The anatomy of a DQG certificate for 1H-1,2,3-triazole (C₂H₃N₃), (8e, 7o)

The model geometry is planar Cs, with these bond lengths in Å: C1–C2 1.37; C1–N3 1.35; C2–N1 1.35; N1–N2 1.33; N2–N3 1.27; C1–H1 1.07; C2–H2 1.07; N1–H3 1.01. Angles: N1–C2–C1 104°, N3–C1–C2 108°, H2–C2–C1 133°, H1–C1–C2 130°, H3–N1–C2 129°. H is the Coulomb Hamiltonian of 8 electrons in the 7 natural orbitals of a ¹A′ CASSCF/def2-SVP solution, with 14 inner orbitals (14 a′) kept full. This finite model is defined by its integrals in double precision, and its lower bounds say nothing about the continuum.

Orbitals (Cs labels; main atomic weights):
1 (a″): π(C2–N1, N1–N2); N1 2p 62%, C2 2p 19%
2 (a′): σ(N1–N2); N2 2p 45%, N1 2p 42%
3 (a″): π(C1–N3); C1 2p 44%, N3 2p 35%
4 (a″): π(C1–C2, N2–N3); N2 2p 43%, C2 2p 28%
5 (a″): π*(C–N, N–N); N2 2p 40%, N3 2p 24%, N1 2p 21%
6 (a″): π*(C1–C2, C1–N3); C1 2p 46%, C2 2p 30%
7 (a′): σ*(N1–N2); N2 2p 39%, N1 2p 30%

The determinant Φ with occupations |2222000⟩ lies at −240.5821 hartree. E is H's lowest singlet eigenvalue, in millihartree (mEh) from there, and −E will be called the correlation energy. Which spin and symmetry blocks of the D, Q and G conditions carry the lower bound, and which squares hold its slack?

Energy bounds are rounded outwards (lower ones down, upper ones up). The gaps and percentages that follow come from the printed numbers, except the channels' shares in Φ and Ψ, which are rounded to add up to 100%.

⟨H⟩ is linear in the one- and two-electron density matrices (the moments), so its minimum under conditions that every state obeys is a lower bound, here certified in interval arithmetic. The minimizing moments are called the optimum. With annihilators a, occupations n = a†a and their total N, ⟨B†B⟩ ≥ 0 for any linear combination B of monomials aa (D), a†a† (Q) or a†a (G). For aaa (T1) or a†aa (T2), the three-electron terms cancel in ⟨B†B + BB†⟩ ≥ 0. T2′ is ⟨B†B + CC†⟩ ≥ 0, where C is of type a†aa and B adds single annihilators to it. The moments are spin-invariant, and obey the sum rules ⟨X(N − 8)⟩ = ⟨XS_z⟩ = 0 for X = 1 or a†a. So the 8 electrons form 10 singlet and 18 triplet pairs, and the 6 holes 6 and 9. The singlet operators are P(p,q) = (a_p↑a_q↓ + a_q↑a_p↓)/√2, P(p,p) = a_p↑a_p↓ and C(p,q) = (a†_p↑a_q↑ + a†_p↓a_q↓)/√2, and the triplets are represented by R(p,q) = a_p↑a_q↑ and M(p,q) = a†_p↑a_q↓. Each condition thus splits into a singlet and a triplet channel, which are matrices with a row for each operator.

Full CI (260 ¹A′ functions) gives a state Ψ with the leading weights |2222000⟩ 0.917, |2220200⟩ 0.019, |2211110⟩ 0.014, |2202020⟩ 0.011, |2022002⟩ 0.0065, |1122101⟩ 0.0055 and occupations 1.978, 1.975, 1.949, 1.928, 0.087, 0.058, 0.026. Ψ proves E ≤ −97.155 and is numerically exact, so a lower bound's gap to that is its own slack. DQG gives E ≥ −107.30 in 0.09 s, a gap of 10.145 mEh, or 10% of the correlation energy.

The multipliers found write H − L = Σ w B†B, with L the bound and w ≥ 0 in mEh, up to the sum rules and the spin average. So in Φ the squares add up to −L = 107.3 mEh. These are the largest, with the leading terms of each normalized B (all such details are uncertified).
block | terms of B that annihilate Φ | its other terms | w | ⟨B†B⟩ in Φ | product
G singlet A′ | 0.88 C(2,7) + 0.23 C(1,5) − 0.18 C(7,7) + … | −0.16 C(2,2) + 0.14 C(4,4) + 0.10 C(7,2) + 0.09 C(5,1) + 0.08 C(3,3) + … | 1354 | 0.025 | 33.9
G singlet A′ | 0.50 C(7,7) + 0.40 C(4,5) − 0.36 C(6,6) + … | 0.41 C(2,2) − 0.27 C(3,3) − 0.11 C(4,4) + 0.09 C(5,4) + … | 917 | 0.012 | 11.0
D singlet A′ | 0.58 P(5,5) + 0.54 P(6,6) + 0.50 P(7,7) + … | 0.14 P(4,4) + 0.11 P(3,3) + 0.06 P(2,2) + 0.04 P(1,1) + 0.02 P(3,4) + … | 185 | 0.037 | 6.85
G triplet A′ | 0.51 M(3,6) − 0.36 M(7,7) − 0.34 M(2,7) + … | −0.08 M(6,3) − 0.08 M(5,4) − 0.04 M(5,3) + 0.03 M(6,4) + 0.03 M(7,2) + … | 354 | 0.016 | 5.66
That is 54% of the sum.

In Ψ they add up to the gap, and the bound would be exact if every B annihilated Ψ. These are the largest there.
block | terms of B that annihilate Φ | its other terms | w | ⟨B†B⟩ in Ψ | product
G singlet A′ | 0.50 C(7,7) + 0.40 C(4,5) − 0.36 C(6,6) + … | 0.41 C(2,2) − 0.27 C(3,3) − 0.11 C(4,4) + 0.09 C(5,4) + … | 917 | 0.0019 | 1.74
G singlet A′ | 0.88 C(2,7) + 0.23 C(1,5) − 0.18 C(7,7) + … | −0.16 C(2,2) + 0.14 C(4,4) + 0.10 C(7,2) + 0.09 C(5,1) + 0.08 C(3,3) + … | 1354 | 0.00055 | 0.745
G singlet A′ | 0.61 C(1,5) − 0.44 C(4,6) − 0.39 C(3,5) + … | −0.08 C(6,4) − 0.08 C(5,3) − 0.08 C(1,1) + 0.07 C(3,3) + 0.05 C(7,2) + … | 311 | 0.0021 | 0.653
G triplet A′ | 0.83 M(2,7) − 0.37 M(7,7) − 0.26 M(2,2) + … | −0.08 M(7,2) − 0.03 M(5,4) − 0.03 M(5,1) − 0.02 M(6,4) + … | 722 | 0.00067 | 0.484
That is 36% of the sum.

Each channel's share of those two sums, over all its squares before rounding, and the bound without it:
channel | rows | in Φ | in Ψ | E ≥ without it | factor on the gap
D singlet | 28 | 9% | 7% | −110.15 | ×1.28
D triplet | 21 | < 1% | < 1% | −107.30 | ×1.00
Q singlet | 28 | 17% | 13% | −116.28 | ×1.89
Q triplet | 21 | < 1% | 12% | −112.10 | ×1.47
G singlet | 49 | 55% | 46% | −346 | ×24.5
G triplet | 49 | 19% | 22% | −118.3 | ×2.08

Without the G singlet, the optimum violates G, for example on orbitals 2 [σ(N1–N2)], 5 [π*(C–N, N–N)], 6 [π*(C1–C2, C1–N3)] and 7 [σ*(N1–N2)]. Take B₁ = a†₇↓a₂↓, B₂ = a†₂↑a₇↑ and B₃ = a†₆↑a₅↑.
rounded mean of | Ψ | optimum
B₁†B₁ = n₂↓(1−n₇↓) = n₂↓ − n₂↓n₇↓ | 0.987 | 0.903
B₂†B₂ = (1−n₂↑)n₇↑ = n₇↑ − n₂↑n₇↑ | 0.012 | 0.097
B₃†B₃ = n₅↑(1−n₆↑) = n₅↑ − n₅↑n₆↑ | 0.040 | 0.092
B₁†B₂ = a†₂↓a₇↓a†₂↑a₇↑ = a†₂↑a†₂↓a₇↓a₇↑ | −0.083 | −0.261
B₁†B₃ = a†₂↓a₇↓a†₆↑a₅↑ = −a†₂↓a†₆↑a₇↓a₅↑ | 0.000 | −0.035
B₂†B₃ = a†₇↑a₂↑a†₆↑a₅↑ = −a†₆↑a†₇↑a₅↑a₂↑ | 0.000 | −0.097
For B = B₁ + 3B₂ + 2B₃, the last column gives ⟨B†B⟩ = 0.903 + 9×0.097 + 4×0.092 − 6×0.261 − 4×0.035 − 12×0.097 = −0.726, against 0.757 in Ψ.

Without the G triplet, the optimum violates G, for example on orbitals 2 [σ(N1–N2)] and 7 [σ*(N1–N2)]. Take B₁ = a†₂↑a₂↓ and B₂ = a†₇↑a₇↓.
rounded mean of | Ψ | optimum
B₁†B₁ = (1−n₂↑)n₂↓ = n₂↓ − n₂↑n₂↓ | 0.006 | 0.002
B₂†B₂ = (1−n₇↑)n₇↓ = n₇↓ − n₇↑n₇↓ | 0.006 | 0.000
B₁†B₂ = a†₂↓a₂↑a†₇↑a₇↓ = a†₂↓a†₇↑a₇↓a₂↑ | −0.005 | −0.008
In the last column B₂ has a mean square of about zero, which by Cauchy–Schwarz leaves no room for such a cross term. For B = B₁ + B₂, ⟨B†B⟩ = 0.002 + 0.000 − 2×0.008 = −0.014, against 0.002 in Ψ.

Without the Q singlet, the optimum violates Q, for example on orbitals 1 [π(C2–N1, N1–N2)], 4 [π(C1–C2, N2–N3)] and 5 [π*(C–N, N–N)]. Take B₁ = a†₅↑a†₅↓, B₂ = a†₄↑a†₄↓ and B₃ = a†₁↑a†₁↓.
rounded mean of | Ψ | optimum
B₁†B₁ = (1−n₅↑)(1−n₅↓) = 1 − n₅↑ − n₅↓ + n₅↑n₅↓ | 0.942 | 0.929
B₂†B₂ = (1−n₄↑)(1−n₄↓) = 1 − n₄↑ − n₄↓ + n₄↑n₄↓ | 0.023 | 0.018
B₃†B₃ = (1−n₁↑)(1−n₁↓) = 1 − n₁↑ − n₁↓ + n₁↑n₁↓ | 0.004 | −0.002
B₁†B₂ = a₅↓a₅↑a†₄↑a†₄↓ = a†₄↑a†₄↓a₅↓a₅↑ | −0.135 | −0.153
B₁†B₃ = a₅↓a₅↑a†₁↑a†₁↓ = a†₁↑a†₁↓a₅↓a₅↑ | −0.051 | −0.069
B₂†B₃ = a₄↓a₄↑a†₁↑a†₁↓ = a†₁↑a†₁↓a₄↓a₄↑ | 0.008 | −0.008
The last column's −0.002 for B₃ is already impossible, and the cross terms make it worse. For B = B₁ + 3B₂ + 3B₃, ⟨B†B⟩ = 0.929 + 9×0.018 − 9×0.002 − 6×0.153 − 6×0.069 − 18×0.008 = −0.403, against 0.213 in Ψ.

Without the Q triplet, the optimum violates Q, for example on orbitals 3 [π(C1–N3)], 4 [π(C1–C2, N2–N3)], 5 [π*(C–N, N–N)] and 6 [π*(C1–C2, C1–N3)]. Take B₁ = a†₄↑a†₅↑ and B₂ = a†₃↑a†₆↑.
rounded mean of | Ψ | optimum
B₁†B₁ = (1−n₄↑)(1−n₅↑) = 1 − n₄↑ − n₅↑ + n₄↑n₅↑ | 0.0099 | 0.0077
B₂†B₂ = (1−n₃↑)(1−n₆↑) = 1 − n₃↑ − n₆↑ + n₃↑n₆↑ | 0.0098 | 0.0068
B₁†B₂ = a₅↑a₄↑a†₃↑a†₆↑ = a†₃↑a†₆↑a₅↑a₄↑ | −0.0067 | −0.0103
In the last column the cross term's size exceeds the Cauchy–Schwarz limit √(0.0077×0.0068) = 0.0072. For B = B₁ + B₂, ⟨B†B⟩ = 0.0077 + 0.0068 − 2×0.0103 = −0.0061, against 0.0063 in Ψ.

Without the D singlet, the optimum violates D, for example on orbitals 4 [π(C1–C2, N2–N3)], 5 [π*(C–N, N–N)] and 6 [π*(C1–C2, C1–N3)]. Take B₁ = a₄↓a₄↑, B₂ = a₅↓a₅↑ and B₃ = a₆↓a₆↑.
rounded mean of | Ψ | optimum
B₁†B₁ = n₄↑n₄↓ | 0.951 | 0.947
B₂†B₂ = n₅↑n₅↓ | 0.028 | 0.028
B₃†B₃ = n₆↑n₆↓ | 0.019 | 0.021
B₁†B₂ = a†₄↑a†₄↓a₅↓a₅↑ | −0.135 | −0.147
B₁†B₃ = a†₄↑a†₄↓a₆↓a₆↑ | −0.060 | −0.079
B₂†B₃ = a†₅↑a†₅↓a₆↓a₆↑ | 0.012 | −0.007
For B = B₁ + 4B₂ + 3B₃, the last column gives ⟨B†B⟩ = 0.947 + 16×0.028 + 9×0.021 − 8×0.147 − 6×0.079 − 24×0.007 = −0.234, against 0.418 in Ψ.

Dropping a single symmetry block of G gives these lower bounds, and factors on the gap.
symmetry | rows | singlet | triplet
A′ | 29 | −342 (×24.1) | −118.3 (×2.08)
A″ | 20 | −108.90 (×1.16) | −107.36 (×1.01)

Adding three-index channels to DQG, one at a time:
added | rows | E ≥ | gap closed | seconds
T1 doublet | 112 | −100.36 | 68% | 0.2
T1 quartet | 35 | −106.01 | 13% | 0.1
T2′ doublet | 350 | −97.653 | 95% | 1.0
T2′ quartet | 147 | −100.90 | 63% | 0.2
all four | 644 | −97.639 | 95% | 1.4